Choosing N-representability conditions beyond P, Q and G: 6 electrons in 6 orbitals of the molecule B=C(C)N with its B–C2 bond stretched to 3.05 Å

The molecule C₂H₆BN (SMILES B=C(C)N, with its heavy atoms numbered from the left), with its B–C2 bond stretched from 1.40 to 3.05 Å. Bond lengths in Å: C2–N 1.43. We keep 6 electrons in 6 atom-centred combinations of RHF/cc-pVDZ orbitals, and freeze the other 24. They are 1 = sp(N), 2 = sp(C2), 3 = p(B), 4 = p′(B), 5 = p(C2), 6 = sp(B).

H = Σ h_pq E_pq + ½ Σ (pq|rs)(E_pq E_rs − δ_qr E_ps), where E_pq = a_p†a_q + b_p†b_q, and a and b annihilate up and down electrons. Our bounds are for this finite model, defined by these rounded integrals, with h_pq = h_qp, (pq|rs) = (qp|rs) = (rs|pq) and all others zero. All energies are in millihartree.
h11 = −1965, h22 = −2055, h33 = −1274, h44 = −1301, h55 = −1822, h66 = −1518, h12 = 23, h14 = 2, h15 = 97, h16 = −7, h23 = 5, h24 = 1, h25 = 8, h26 = −68, h35 = −2, h36 = 18, h45 = 2, h46 = −2, h56 = 3
(11|11) = 738, (11|22) = 277, (11|33) = 123, (11|44) = 123, (11|55) = 317, (11|66) = 147, (22|22) = 660, (22|33) = 194, (22|44) = 197, (22|55) = 546, (22|66) = 259, (33|33) = 417, (33|44) = 401, (33|55) = 164, (33|66) = 409, (44|44) = 481, (44|55) = 164, (44|66) = 441, (55|55) = 609, (55|66) = 208, (66|66) = 562
(12|12) = 1, (15|15) = 4, (25|25) = 74, (26|26) = 4, (34|34) = 22, (36|36) = 35, (46|46) = 38, (56|56) = 1
(11|12) = −4, (11|13) = −1, (11|15) = 6, (11|16) = 1, (11|25) = −5, (11|26) = −1, (11|35) = −3, (11|36) = −2, (11|46) = 3, (11|56) = −1, (22|12) = −1, (22|13) = −1, (22|15) = 15, (22|25) = −1, (22|26) = −5, (22|35) = −5, (22|36) = −4, (22|46) = −1, (22|56) = −1, (33|13) = −1, (33|15) = 2, (33|16) = −1, (33|25) = −1, (33|26) = −12, (33|35) = −2, (33|36) = −4, (44|13) = −1, (44|15) = 2, (44|16) = −1, (44|26) = −14, (44|35) = −2, (44|36) = −2, (44|46) = −1, (55|12) = −2, (55|13) = −1, (55|15) = 12, (55|25) = 2, (55|26) = −6, (55|35) = −8, (55|36) = −3, (55|45) = 1, (55|46) = −1, (55|56) = −1, (66|12) = 1, (66|13) = −1, (66|15) = 3, (66|16) = −2, (66|25) = 1, (66|26) = −13, (66|35) = −1, (66|36) = −4, (66|46) = −1
(12|25) = 5, (16|25) = −1, (23|25) = 1, (23|36) = −1, (24|46) = −2, (25|36) = 5, (25|46) = −1, (25|56) = 2, (26|35) = 1, (34|46) = −1, (36|56) = 1

How cheaply can we bound the energy E of the lowest singlet to within 0.5? The variational 2-RDM (two-electron reduced density matrix) lower bound, or bootstrap, is a semidefinite program. Its unknowns are the one- and two-body moments (expectation values), and it minimizes ⟨H⟩ under conditions that the true state meets. The moments that it finds, the minimizer, need not be those of any state. They can be taken real, and averaged over spin rotations. We start with the sum rules ⟨N⟩ = 6, ⟨E_pq N⟩ = 6⟨E_pq⟩ and ⟨S²⟩ = 0, and with ⟨O†O⟩ ≥ 0 for every O that removes two electrons (the P condition), adds two (Q) or moves one (G). At each step we try further conditions, going on to larger ones, up to a limit, if none gains much. We shortlist them by their results, and from that list keep the cheapest that meets the target, or else the cheapest that gains at least three quarters as much as the best.

For orbital 1, say, α1 = a1†a1, β1 = b1†b1, α1′ = 1 − α1, n1 = E11, m1 = 2 − n1, q1 = n1 − 1, S1 is its spin, and s1 and d1 project on single and double occupation. A configuration lists the number of electrons in each orbital. The upper bound comes from a trial state, here the lowest singlet eigenvector, at −6603.45. Its main configurations, with their weights rounded down, are 222000 33.1%, 211011 25.3%, 122010 10.1%, 212001 7.5%, 221010 4.7%, 112011 3.8%. Numbers are computed in floating point unless they are called proved. Proved bounds are rounded outwards. Unproved energies and gains can be off by 1 in their last digit, as we round them so that they add up. Working uses the printed numbers, an expectation value given without working uses the unrounded moments, and a 0 may be a small number rounded.

Step 1. P, Q and G give −6615.40, which leaves a gap of 11.95. We show a few of the moments, rounded, in units of 10⁻⁴. We mostly pick ones that differ a lot from the trial state's, or that a test below depends on.
moment | meaning | trial state | minimizer
q3 | excess electrons in p(B) | 4919 | 3801
q3q6 | excess electrons in p(B) times excess electrons in sp(B) | −4419 | −3329
S2·S5 | spin correlation of sp(C2) and p(C2) | 563 | 747
S2·S6 | spin correlation of sp(C2) and sp(B) | −2787 | −3642
S4·S5 | spin correlation of p′(B) and p(C2) | −16 | −347
E62 | an electron from sp(C2) to sp(B) | 6217 | 6495
E52² | a pair from sp(C2) to p(C2) | −1013 | −1103
Against the trial state, the minimizer changes the terms of H that move no electrons by −10.8. Among the others, it saves most on moving an electron from sp(C2) to sp(B) (−5.3).

Erdahl's T1 condition is ⟨O†O + OO†⟩ ≥ 0 for any sum O of products of three annihilators. The three-body terms cancel. T2 is like T1, but for products of a creator followed by two annihilators. The negative eigenvalues of the whole T1 matrix, over spin orbitals, add up to −3131 in those units, with most weight on products of the orbitals 256 (12%), 255 (12%), 266 (9%) and 235 (7%). Those of T2 add up to −17557, led by 3†26 (7%), 3†25 (5%), 2†26 (4%) and 6†25 (4%).

To find the numbered tests, we scan thousands of simple inequalities at the minimizer, and pick a few that it breaks, favouring short ones with a large estimated gain. For contrast, we sometimes add one that it meets.

(1) This tests the amplitude for moving a pair from p(B) to sp(B) with the T2 operators u = b3†a2a6 and v = b6†a2a3, writing (u,v) for ⟨u†v + vu†⟩.
(u,u) = ⟨α2β3′α6 + α2′β3α6′⟩ = ⟨¼ − ¼ q2q3 + ¼ q2q6 − ¼ q3q6 + ⅓ S2·S3 + ⅓ S2·S6 + ⅓ S3·S6⟩ = 2500 − ¼(3311) + ¼(−4724) − ¼(−3329) + ⅓(−754) + ⅓(−3642) + ⅓(512) ≈ 28.8
(v,v) = ⟨α2α3β6′ + α2′α3′β6⟩ = ⟨¼ + ¼ q2q3 − ¼ q2q6 − ¼ q3q6 + ⅓ S2·S3 + ⅓ S2·S6 + ⅓ S3·S6⟩ = 2500 + ¼(3311) − ¼(−4724) − ¼(−3329) + ⅓(−754) + ⅓(−3642) + ⅓(512) ≈ 4046
(u,v) = ⟨−a6†b6†b3a3⟩ = ⟨−½ E63²⟩ = −½(−1805) = 902.5
For O = 5u − v, (O,O) = 25(28.8) + 4046 − 10(902.5) = −4259, which is impossible. The trial state gives 1911.

(2) W = 5 S2·S6 − 3 S2·S5 vanishes unless sp(C2) has an unpaired electron. If only orbital 6 has one too, W ≥ −15/4, and if only 5 has, W ≥ −¾. If both have, W is ½ in the quartet and −4 or 3 in the doublets. So W ≥ −4 s2.
⟨4 s2 + 5 S2·S6 − 3 S2·S5⟩ = 4(5011) + 5(−3642) − 3(747) = −407, which is impossible. The trial state gives 801.

T2′ extends T2 by letting each of its two squares add its own single annihilators, on any of the same orbitals, to O. Braces limit O to some orbitals. Three sets in braces give the orbitals for each of O's three factors. Doublet or quartet limits O to that spin. We can ask that a few orbitals have a positive reduced density matrix, with only the electron numbers and spins that the other orbitals can complete. Its higher moments are new unknowns, shared with any other condition on those orbitals.
A condition's cost is its number of Lagrange multipliers: one for an equation or inequality, and r(r + 1)/2 for each spin block with r rows, which makes 2034 for P, Q and G. Its least eigenvalue is that of its matrix at the current minimizer, in the moments' units, with a row for each distinct product of operators. Its gain is the rise in the bound when we add it and solve again. A density matrix has a row for each allowed state. Higher moments are chosen to make the least eigenvalue as large as possible, even where kept conditions share them.
To search for good orbitals for a type of condition, we estimate the gains of many choices, solve with up to three of the most promising, and list the best. Other candidates may just take the orbitals of a numbered test. In all we solve with 10 conditions, and list 6.
condition | cost | least eigenvalue | gain
T2′ on {1,2} | 81 | 167 | 0.00
density matrix of {2,3,6} | 105 | −22 | 1.36
density matrix of {2,5,6} | 105 | −15 | 3.70
(2) for every choice of orbitals | 120 | – | 0.08
doublet T1 on {1,5}{2,6}{1,3,5,6} | 253 | −331 | 3.79
T1 on {1,5}{2,6}{1,3,5,6} | 289 | −331 | 3.79
We keep the density matrix of {2,5,6}, and the gap falls to 8.25.

Step 2.
moment | meaning | trial state | minimizer
n4 | electrons in p′(B) | 823 | 1686
q3q6 | excess electrons in p(B) times excess electrons in sp(B) | −4419 | −3589
S2·S6 | spin correlation of sp(C2) and sp(B) | −2787 | −3211
S4·S5 | spin correlation of p′(B) and p(C2) | −16 | −371
E62 | an electron from sp(C2) to sp(B) | 6217 | 6363

The negative eigenvalues of T1 add up to −3065, led by 255 (9%), 256 (7%), 225 (7%) and 235 (5%). Those of T2 add up to −15392, led by 3†26 (6%), 6†25 (4%), 6†35 (4%) and 3†25 (4%).

(3) This tests the amplitude for moving a pair from p(B) to sp(B) with the T2 operators u = b3†a2a6, v = b6†a2a3 and w = b2†a3a6.
(u,u) = ⟨α2β3′α6 + α2′β3α6′⟩ = ⟨¼ − ¼ q2q3 + ¼ q2q6 − ¼ q3q6 + ⅓ S2·S3 + ⅓ S2·S6 + ⅓ S3·S6⟩ = 187
(v,v) = ⟨α2α3β6′ + α2′α3′β6⟩ = ⟨¼ + ¼ q2q3 − ¼ q2q6 − ¼ q3q6 + ⅓ S2·S3 + ⅓ S2·S6 + ⅓ S3·S6⟩ = 4268
(w,w) = ⟨β2′α3α6 + β2α3′α6′⟩ = ⟨¼ − ¼ q2q3 − ¼ q2q6 + ¼ q3q6 + ⅓ S2·S3 + ⅓ S2·S6 + ⅓ S3·S6⟩ = 773
(u,v) = ⟨−a6†b6†b3a3⟩ = ⟨−½ E63²⟩ = 1089
(u,w) = ⟨−a3†b3†b2a2⟩ = ⟨−½ E32²⟩ = −48
(v,w) = ⟨a6†b6†b2a2⟩ = ⟨½ E62²⟩ = 395
For O = 7u − 2v + w, (O,O) = 49(187) + 4(4268) + 773 − 28(1089) + 14(−48) − 4(395) = −5736, which is impossible. The trial state gives 3424.

(4) An odd number of electrons in sp(C2), p′(B) and sp(B) leaves a net spin. With Y = q2 + n4 + q6 − 1 and T = S2 + S4 + S6, Y + 2Tz is odd, so its square is at least 1, and averaging over rotations gives 3Y² + 4T² ≥ 3.
⟨Y²⟩ = ⟨3 − 2 q2 − n4 − 2 q6 − s2 + 2 d4 − s6 + 2 q2n4 + 2 q2q6 + 2 n4q6⟩ = 8892
⟨T²⟩ = ⟨¾ s2 + ¾ s4 + ¾ s6 + 2 S2·S4 + 2 S2·S6 + 2 S4·S6⟩ = 1067
⟨3Y² + 4T² − 3⟩ = 3(8892) + 4(1067) − 30000 = 944, so it holds. The trial state gives 3427.

Occupation probabilities are only the diagonal of a density matrix: each pattern of up and down electrons on the orbitals gets a nonnegative probability.
We solve with 14 conditions, and list 8.
condition | cost | least eigenvalue | gain
occupation probabilities of {2,3,6} | 36 | 5.8 | 0.00
quartet T2 on {2,3,6} | 45 | −178 | 0.26
density matrix of {2,4,6} | 105 | −1.6 | 0.26
doublet T1 on {2,5}{2,6}{1,2,3,5} | 210 | −185 | 1.63
T1 on {1,2,5,6} | 220 | −120 | 0.94
T2′ on {3,6}†{2,6}{3,6} | 231 | −109 | 0.23
T2 on {2,3,6}†{2,3}{3,6} | 276 | −178 | 0.33
T1 on {1,5}{2,6}{1,3,5,6} | 289 | −246 | 1.93
We keep doublet T1 on {2,5}{2,6}{1,2,3,5}, and the gap falls to 6.62.

Step 3.
moment | meaning | trial state | minimizer
n4 | electrons in p′(B) | 823 | 1502
q3 | excess electrons in p(B) | 4919 | 4069
q3q6 | excess electrons in p(B) times excess electrons in sp(B) | −4419 | −3512
S2·S6 | spin correlation of sp(C2) and sp(B) | −2787 | −3112
E62 | an electron from sp(C2) to sp(B) | 6217 | 6338

The negative eigenvalues of T1 add up to −2793, led by 334 (10%), 266 (8%), 246 (7%) and 135 (7%). Those of T2 add up to −12610, led by 3†26 (9%), 6†35 (5%), 3†25 (3%) and 6†25 (2%).

(5) This tests the amplitude for moving a pair from p(B) to sp(B) with the T2 operators u = b3†a2a6, v = b6†a2a3, w = b2†a2a3 and x = b2†a3a6.
(u,u) = ⟨α2β3′α6 + α2′β3α6′⟩ = ⟨¼ − ¼ q2q3 + ¼ q2q6 − ¼ q3q6 + ⅓ S2·S3 + ⅓ S2·S6 + ⅓ S3·S6⟩ = 158
(v,v) = ⟨α2α3β6′ + α2′α3′β6⟩ = ⟨¼ + ¼ q2q3 − ¼ q2q6 − ¼ q3q6 + ⅓ S2·S3 + ⅓ S2·S6 + ⅓ S3·S6⟩ = 4235
(w,w) = ⟨α2β2′α3 + α2′β2α3′⟩ = ⟨½ s2 + ⅔ S2·S3⟩ = 1713
(x,x) = ⟨β2′α3α6 + β2α3′α6′⟩ = ⟨¼ − ¼ q2q3 − ¼ q2q6 + ¼ q3q6 + ⅓ S2·S3 + ⅓ S2·S6 + ⅓ S3·S6⟩ = 786
(u,v) = ⟨−a6†b6†b3a3⟩ = ⟨−½ E63²⟩ = 1128
(u,w) = ⟨−a6†b2†b3a3⟩ = ⟨−½ E23E63⟩ = −267
(u,x) = ⟨−a3†b3†b2a2⟩ = ⟨−½ E32²⟩ = −35
(v,w) = ⟨b6†b2 − b6†b2α2 − b6†b2α3⟩ = ⟨−⅓ E62 + ½ E62m2 − ⅓ E62q3 − ⅙ E32E63⟩ = −1744
(v,x) = ⟨a6†b6†b2a2⟩ = ⟨½ E62²⟩ = 434
(w,x) = ⟨a6†a2β2 − a6†a2α3⟩ = ⟨⅓ E62 − ½ E62m2 − ⅙ E62q3 + ⅙ E32E63⟩ = 321
For O = 5u − 2v − w + x, (O,O) = 25(158) + 4(4235) + 1713 + 786 − 20(1128) − 10(−267) + 10(−35) + 4(−1744) − 4(434) − 2(321) = −6205, which is impossible. The trial state gives 2089.

We solve with 28 conditions, and list 12.
condition | cost | least eigenvalue | gain
(5) with any coefficients | 10 | −213 | 0.50
T1 on {2,3,6} | 37 | −94 | 0.20
doublet T1 on {5}{1,2,3}{1,2,5} | 66 | −26 | 0.12
T2′ on {1,2} | 81 | 174 | 0.00
T2′ on {2,3,6}†{2}{3,6} | 192 | −163 | 0.44
T1 on {1,2,3,5} | 220 | −44 | 0.52
T1 on {1,5}{2,6}{1,3,5,6} | 289 | −98 | 0.71
quartet T2 on {2,3,6}†{2,4,5,6}{3,4,5,6} | 465 | −267 | 0.64
T2′ on {2,3,6} | 606 | −219 | 0.54
T1 on {1,2,5}{1,3,5,6}{2,3,5,6} | 796 | −157 | 2.68
T1 on {1,2,3,5,6} | 875 | −159 | 2.73
T2′ on {1,2,3,6}†{3,6}{1,2,3,6} | 1806 | −239 | 0.62
We keep T1 on {1,2,5}{1,3,5,6}{2,3,5,6}, and the gap falls to 3.94.

Step 4.
moment | meaning | trial state | minimizer
n4 | electrons in p′(B) | 823 | 1563
q3 | excess electrons in p(B) | 4919 | 4139
q3q6 | excess electrons in p(B) times excess electrons in sp(B) | −4419 | −3712
S2·S6 | spin correlation of sp(C2) and sp(B) | −2787 | −3004
E62 | an electron from sp(C2) to sp(B) | 6217 | 6319
Against the trial state, the minimizer changes the terms of H that move no electrons by −0.7. Among the others, it saves most on moving an electron from sp(C2) to sp(B) (−2.1), then a pair from p(B) to p′(B) (−0.9), then a pair from sp(B) to p′(B) (−0.9).

The negative eigenvalues of T1 add up to −1184, led by 246 (9%), 234 (9%), 266 (6%) and 334 (5%). Those of T2 add up to −8359, led by 3†26 (6%), 4†46 (3%), 6†25 (3%) and 6†35 (3%).

(6) This tests the amplitude for moving a pair from p(B) to sp(B) with the T2 operators u = b3†a2a6, v = b6†a2a3, w = b2†a2a3 and x = b2†a5a6.
(u,u) = ⟨α2β3′α6 + α2′β3α6′⟩ = ⟨¼ − ¼ q2q3 + ¼ q2q6 − ¼ q3q6 + ⅓ S2·S3 + ⅓ S2·S6 + ⅓ S3·S6⟩ = 197
(v,v) = ⟨α2α3β6′ + α2′α3′β6⟩ = ⟨¼ + ¼ q2q3 − ¼ q2q6 − ¼ q3q6 + ⅓ S2·S3 + ⅓ S2·S6 + ⅓ S3·S6⟩ = 4402
(w,w) = ⟨α2β2′α3 + α2′β2α3′⟩ = ⟨½ s2 + ⅔ S2·S3⟩ = 1599
(x,x) = ⟨β2′α5α6 + β2α5′α6′⟩ = ⟨¼ − ¼ q2q5 − ¼ q2q6 + ¼ q5q6 + ⅓ S2·S5 + ⅓ S2·S6 + ⅓ S5·S6⟩ = 4395
(u,v) = ⟨−a6†b6†b3a3⟩ = ⟨−½ E63²⟩ = 1011
(u,w) = ⟨−a6†b2†b3a3⟩ = ⟨−½ E23E63⟩ = −267
(u,x) = ⟨−a5†b3†b2a2⟩ = ⟨−½ E32E52⟩ = −12
(v,w) = ⟨b6†b2 − b6†b2α2 − b6†b2α3⟩ = ⟨−⅓ E62 + ½ E62m2 − ⅓ E62q3 − ⅙ E32E63⟩ = −1721
(v,x) = 0
(w,x) = ⟨a5†a6†a3a2⟩ = ⟨⅙ E52E63 − ⅙ E62E53⟩ = −1531
For O = 12u − 4v − 3w − x, (O,O) = 144(197) + 16(4402) + 9(1599) + 4395 − 96(1011) − 72(−267) − 24(−12) + 24(−1721) + 8(0) + 6(−1531) = −10448, which is impossible. The trial state gives 9976.

We solve with 21 conditions, and list 11.
condition | cost | least eigenvalue | gain
(6) with any coefficients | 10 | −62 | 0.06
occupation probabilities of {2,3,6} | 36 | 3.8 | 0.00
T1 on {2,3,4,6} | 220 | −35 | 0.01
T2 on {2,3,6}†{2,5}{3,6} | 378 | −66 | 0.07
T1 on {1,2,3,5,6} | 875 | −8.8 | 0.05
quartet T2 on {1,2,3,5,6} | 1275 | −119 | 0.28
T2′ on {2,3,4,6}†{2,6}{3,5,6} | 1695 | −108 | 0.17
T1 on {1,2,6}{2,3,4,5,6}{2,3,4,5,6} | 1843 | −112 | 0.48
all of T1 | 2695 | −123 | 0.75
T2′ on {2,3,4,5,6}†{2,3,4,6}{2,3,4,6} | 4560 | −167 | 0.96
T2′ on {2,3,4,5,6} | 10455 | −256 | 2.27
The last addition has cut the gain of T1 on {1,2,3,5,6} from 2.73 to 0.05. We keep T2′ on {2,3,4,5,6}, and the gap falls to 1.67.

Step 5.
moment | meaning | trial state | minimizer
n4 | electrons in p′(B) | 823 | 1169
q3 | excess electrons in p(B) | 4919 | 4505
S4·S5 | spin correlation of p′(B) and p(C2) | −16 | −72
E62 | an electron from sp(C2) to sp(B) | 6217 | 6242
E43² | a pair from p(B) to p′(B) | −2645 | −2862

The negative eigenvalues of T1 add up to −224, led by 134 (11%), 235 (10%), 156 (8%) and 234 (7%). Those of T2 add up to −907, led by 1†16 (5%), 1†12 (4%), 2†26 (3%) and 1†13 (3%).

condition | cost | least eigenvalue | gain
quartet T2 on {1,2,5,6}†{1,3,4,5,6}{2,3,4,5,6} | 1830 | −13 | 0.12
all of T1 | 2695 | −22 | 0.15
quartet T2 | 4095 | −21 | 0.30
T2′ on {2,3,5,6}†{1,4,5,6}{1,2,4,5,6} | 6706 | −28 | 0.33
T2′ on {1,2,3,4,5,6}†{1,2,5}{1,2,3,6} | 10263 | −36 | 0.53
We keep T2′ on {1,2,3,4,5,6}†{1,2,5}{1,2,3,6}, and the gap falls to 1.14.

In one more step we solve with 6 conditions, but the one that we would keep narrows the gap by only 9%. We stop without it.

These five additions cost 21829, and fall short of the target. Leaving out each addition in turn would lose 0.00, 0.00, 0.56, 0.77 and 0.53. For comparison, P, Q and G would leave 3.90 with all of T1 at a cost of 2695, or 0.90 with all of T2′ at a cost of 30201.

For the conditions that we kept, the Lagrange multipliers write H as a constant plus terms with nonnegative expectation values (a sum-of-squares certificate, too long to print). Rounding them and the trial state, checking in exact arithmetic and rounding the result outwards proves −6604.60 ≤ E ≤ −6603.45.
Evaluating the certificate in the trial state shows where the remaining gap is, rounded so as to add up: 0.06 in P, 0.05 in Q, 0.26 in G, 0.10 in T1 on {1,2,5}{1,3,5,6}{2,3,5,6}, 0.36 in T2′ on {2,3,4,5,6} and 0.31 in T2′ on {1,2,3,4,5,6}†{1,2,5}{1,2,3,6}. The other conditions have under 0.01 each.